The Neumann gap of a dodecomino

· A B · ·
C D E F G
H I · J ·
K L · · ·

With ∂ψ/∂n = 0 on the boundary of these 12 unit squares, the continuum −∇² has λ₁ = 0. Bound λ₂. Where does the comparison with a graph lose?

Bounds are rounded outwards (lower ones down, upper ones up). Widths come from the printed bounds.

Let m be the mean of ψ on a square. Over adjacent pairs, Σ(m − m′)² ≤ ∫|∇ψ|², and the variance within the squares is at most ∫|∇ψ|²/π². Adding the variances between and within them gives 1/λ₂ ≤ 1/a + 1/π², where a is the gap of the squares' graph Laplacian.

Dropping BE, HI and KL leaves a tree. Join every pair of squares by its path. By Cauchy–Schwarz, 12/a is at most the largest total length of the paths through one link.

link | smaller side | sizes | each side's summed distances to it | total length
DE | EFGJ | 4, 8 | 5, 12 | 4×8 + 8×5 + 4×12 = 120
EF | FGJ | 3, 9 | 2, 20 | 3×9 + 9×2 + 3×20 = 105
CD | CHK | 3, 9 | 3, 15 | 3×9 + 9×3 + 3×15 = 99
CH | HK | 2, 10 | 1, 24 | 2×10 + 10×1 + 2×24 = 78
AD | AB | 2, 10 | 1, 18 | 2×10 + 10×1 + 2×18 = 66
DI | IL | 2, 10 | 1, 18 | 2×10 + 10×1 + 2×18 = 66
HK | K | 1, 11 | 0, 34 | 11 + 34 = 45
FG | G | 1, 11 | 0, 30 | 11 + 30 = 41
FJ | J | 1, 11 | 0, 30 | 11 + 30 = 41
AB | B | 1, 11 | 0, 28 | 11 + 28 = 39
IL | L | 1, 11 | 0, 28 | 11 + 28 = 39

So a ≥ 1/10 and λ₂ ≥ 0.0989. The full Laplacian has the diagonal (2, 2, 2, 4, 3, 3, 1, 3, 3, 1, 2, 2). With 0.194 taken off it, the pivots are 1.81, 1.25, 1.81, 2.45, 1.16, 1.94, 0.292, 1.92, 0.417, −3.35, 1.21, 0.0016. Only J's is negative, so a > 0.194 and λ₂ ≥ 0.190. From above, try a bilinear ψ with these corner values:

  ·   0   2   4   ·   ·
−10  −5   2   9  21  24
−12 −10  −3  15  21  24
−15 −15 −14  21  20   ·
−17 −17 −17   ·   ·   ·

Summed from A to L, ∫|∇ψ|² = (184 + 184 + 156 + 444 + 1060 + 576 + 54 + 106 + 516 + 124 + 24 + 40)/6 = 578, ∫ψ² = (88 + 736 + 3156 + 798 + 1690 + 10080 + 18252 + 6136 + 4218 + 13390 + 9228 + 8950)/36 = 12787/6 and ∫ψ = −1/2. Without its mean, ψ gives λ₂ ≤ 0.272. On triangles of diameter h, Crouzeix–Raviart elements with Liu's correction, and conforming linear ones, give these lower and upper bounds:

h | edges | lower | upper | width/upper | time
1 | 82 | 0.208 | 0.279 | 25% | 6 ms
1/2 | 308 | 0.228 | 0.256 | 11% | 10 ms
1/4 | 1192 | 0.236 | 0.248 | 4.8% | 20 ms
1/8 | 4688 | 0.2398 | 0.2441 | 1.8% | 0.2 s (also bounding λ₃ to λ₆)

Test each step on an accurate normalized trial state, of energy 0.2419 (uncertified). Its Σ(m − m′)² is 0.193, which is 80% of that energy. Its means carry 98.2% of the norm, and their Rayleigh quotient on the graph is 0.197, against a ≈ 0.194. The largest jumps in m are 0.24 at EF, 0.21 at DE, 0.15 at DI and 0.12 at FG.